Three lower bounds compared for a hindered plane rotor

(a) A plane rotor has H = −d²/dθ² + V with V = (1/20) cos θ + (1/20) cos 2θ − (1/20) cos 3θ, on 2π-periodic functions and in units of its rotational constant. E₀ is its lowest energy. Bound E₀ by a solvable potential, by a factorization and by Temple's inequality.
(b) As in (a), with V = (1/20) cos θ + (1/20) cos 2θ − (1/10) cos 3θ.
(c) As in (a), with V = (1/20) cos θ + (1/20) cos 2θ − (1/2) cos 3θ.

Bounds are rounded outwards (lower ones down, upper ones up). Gaps, percentages and ratios of misses come from the rounded numbers as printed.

(a) The ground state has no node, so work among states even in θ. With c = cos θ ∈ [−1, 1], V = −c³/5 + c²/10 + c/5 − 1/20.

Without V, level n is n². Since
  V + 9/80 = −c³/5 + c²/10 + c/5 + 1/16 = (c + 1/2)²(1/4 − c/5) + c²/20 ≥ 0
min–max gives E₀ ≥ −9/80.

For real W(θ), integrating ‖ψ′ + Wψ‖² by parts gives H = A†A + U, with A = d/dθ + W and U = V + W′ − W². As A†A ≥ 0, E₀ ≥ inf U, and a number lies under U if the difference can be written with no negative term. With W = ac² sin θ, U = a²c⁶ − a²c⁴ + (3a − 1/5)c³ + c²/10 + (1/5 − 2a)c − 1/20, and inf U is largest near a = 0.100. For W = (c²/10) sin θ,
  W′ = 3c³/10 − c/5 and W² = c⁴/100 − c⁶/100
  U = c⁶/100 − c⁴/100 + c³/10 + c²/10 − 1/20
  U + 1/20 = c⁶/100 − c⁴/100 + c³/10 + c²/10 = c²(c + 1)[(c + 1)[(1/100)(c − 1)² + 1/100] + 2/25] ≥ 0
so E₀ ≥ −1/20 = −0.05.

Let E₁ be the next level in this sector. Without V, level n is n². Since
  V + 9/80 = −c³/5 + c²/10 + c/5 + 1/16 = (c + 1/2)²(1/4 − c/5) + c²/20 ≥ 0
min–max gives E₁ ≥ 1 − 9/80 = 71/80 > 5/6. If E₁ ≥ ρ, then (H − E₀)(H − ρ) ≥ 0, so a state of mean energy η < ρ and variance σ² gives Temple's bounds η − σ²/(ρ − η) ≤ E₀ ≤ η.

For ψ = 1, (H + 1/20)ψ = −c³/5 + c²/10 + c/5. Averaging over the normalized measure, ⟨cⁿ⁺²⟩/⟨cⁿ⟩ = (n + 1)/(n + 2) and odd moments vanish, so ⟨c²⟩ = 1/2, ⟨c⁴⟩ = 3/8 and ⟨c⁶⟩ = 5/16. Then
  (ψ, (H + 1/20)ψ) = ⟨−c³/5 + c²/10 + c/5⟩ = 1/20
  ‖(H + 1/20)ψ‖² = ⟨c⁶/25 − c⁵/25 − 7c⁴/100 + c³/25 + c²/25⟩ = 1/80 − 21/800 + 1/50 = 1/160
so η = −1/20 + 1/20 = 0 and σ² = 1/160 − (1/20)² = 3/800. Thus E₀ ≥ −(3/800)/(5/6) = −9/2000 = −0.0045.

So −0.0045 ≤ E₀ ≤ 0.0000, a gap of 4.5% of the zero-point energy (0.0999). Numerically (uncertified) E₀ ≈ −0.00168. On the same scale the lower bounds −0.1125, −0.0500 and −0.0045 miss it by 111%, 48% and 2.8%, and the upper by 1.7%. Here Temple's inequality comes 0.04832/0.00282 ≈ 17 times closer than the factorization.

(b) With c = cos θ ∈ [−1, 1], V = −2c³/5 + c²/10 + 7c/20 − 1/20.

Without V, level n is n². Since
  V + 13/80 = −2c³/5 + c²/10 + 7c/20 + 9/80 = (c + 1/2)²(9/20 − 2c/5) + c²/20 ≥ 0
min–max gives E₀ ≥ −13/80.

With W = ac² sin θ, U = a²c⁶ − a²c⁴ + (3a − 2/5)c³ + c²/10 + (7/20 − 2a)c − 1/20, and inf U is largest near a = 0.155. For W = (3c²/20) sin θ,
  W′ = 9c³/20 − 3c/10 and W² = 9c⁴/400 − 9c⁶/400
  U = 9c⁶/400 − 9c⁴/400 + c³/20 + c²/10 + c/20 − 1/20
  U + 1/16 = (1/20)(c + 1/2)² + c²(c + 1)[(c + 1)[(9/400)(c − 1)² + 9/400] + 1/200] ≥ 0
so E₀ ≥ −1/16 = −0.0625.

Without V, level n is n². Since
  V + 13/80 = −2c³/5 + c²/10 + 7c/20 + 9/80 = (c + 1/2)²(9/20 − 2c/5) + c²/20 ≥ 0
min–max gives E₁ ≥ 1 − 13/80 = 67/80 > 4/5.

For ψ = 1, (H + 1/20)ψ = −2c³/5 + c²/10 + 7c/20. Averaging over the normalized measure, ⟨cⁿ⁺²⟩/⟨cⁿ⟩ = (n + 1)/(n + 2) and odd moments vanish, so ⟨c²⟩ = 1/2, ⟨c⁴⟩ = 3/8 and ⟨c⁶⟩ = 5/16. Then
  (ψ, (H + 1/20)ψ) = ⟨−2c³/5 + c²/10 + 7c/20⟩ = 1/20
  ‖(H + 1/20)ψ‖² = ⟨4c⁶/25 − 2c⁵/25 − 27c⁴/100 + 7c³/100 + 49c²/400⟩ = 1/20 − 81/800 + 49/800 = 1/100
so η = −1/20 + 1/20 = 0 and σ² = 1/100 − (1/20)² = 3/400. Thus E₀ ≥ −(3/400)/(4/5) = −3/320 > −0.0094.

So −0.0094 ≤ E₀ ≤ 0.0000, a gap of 6.3% of the zero-point energy (0.149). Numerically (uncertified) E₀ ≈ −0.00212. On the same scale the lower bounds −0.1625, −0.0625 and −0.0094 miss it by 108%, 41% and 4.9%, and the upper by 1.4%. Here Temple's inequality comes 0.06038/0.00728 ≈ 8.3 times closer than the factorization.

(c) With c = cos θ ∈ [−1, 1], V = −2c³ + c²/10 + 31c/20 − 1/20.

Without V, level n is n². Since
  V + 9/16 = −2c³ + c²/10 + 31c/20 + 41/80 = (c + 1/2)²(41/20 − 2c) + c²/20 ≥ 0
min–max gives E₀ ≥ −9/16.

With W = (bc² + a) sin θ, U = b²c⁶ + (2ab − b²)c⁴ + (3b − 2)c³ + (a² − 2ab + 1/10)c² + (a − 2b + 31/20)c − a² − 1/20, and inf U is largest near a = −0.149 and b = 0.688. For W = (11c²/16 − 11/64) sin θ,
  W′ = 33c³/16 − 99c/64 and W² = −121c⁶/256 + 363c⁴/512 − 1089c²/4096 + 121/4096
  U = 121c⁶/256 − 363c⁴/512 + c³/16 + 7493c²/20480 + c/320 − 1629/20480
  U + 2/25 = (1/188)(c + 47/160)² + (121/256)c²(c² − 3/4)² + c²(c/16 + 89/940) ≥ 0
so E₀ ≥ −2/25 = −0.08.

Without V, level n is n². Since
  V + 9/16 = −2c³ + c²/10 + 31c/20 + 41/80 = (c + 1/2)²(41/20 − 2c) + c²/20 ≥ 0
min–max gives E₁ ≥ 1 − 9/16 = 7/16 > 5/12.

For ψ = 1, (H + 1/20)ψ = −2c³ + c²/10 + 31c/20. Averaging over the normalized measure, ⟨cⁿ⁺²⟩/⟨cⁿ⟩ = (n + 1)/(n + 2) and odd moments vanish, so ⟨c²⟩ = 1/2, ⟨c⁴⟩ = 3/8 and ⟨c⁶⟩ = 5/16. Then
  (ψ, (H + 1/20)ψ) = ⟨−2c³ + c²/10 + 31c/20⟩ = 1/20
  ‖(H + 1/20)ψ‖² = ⟨4c⁶ − 2c⁵/5 − 619c⁴/100 + 31c³/100 + 961c²/400⟩ = 5/4 − 1857/800 + 961/800 = 13/100
so η = −1/20 + 1/20 = 0 and σ² = 13/100 − (1/20)² = 51/400. Thus E₀ ≥ −(51/400)/(5/12) = −153/500 = −0.306.

So −0.080 ≤ E₀ ≤ 0.000, a gap of 15% of the zero-point energy (0.535). Numerically (uncertified) E₀ ≈ −0.0156. On the same scale the lower bounds −0.563, −0.080 and −0.306 miss it by 102%, 12% and 54%, and the upper by 2.9%. Here the factorization comes 0.2904/0.0644 ≈ 4.5 times closer than Temple's inequality.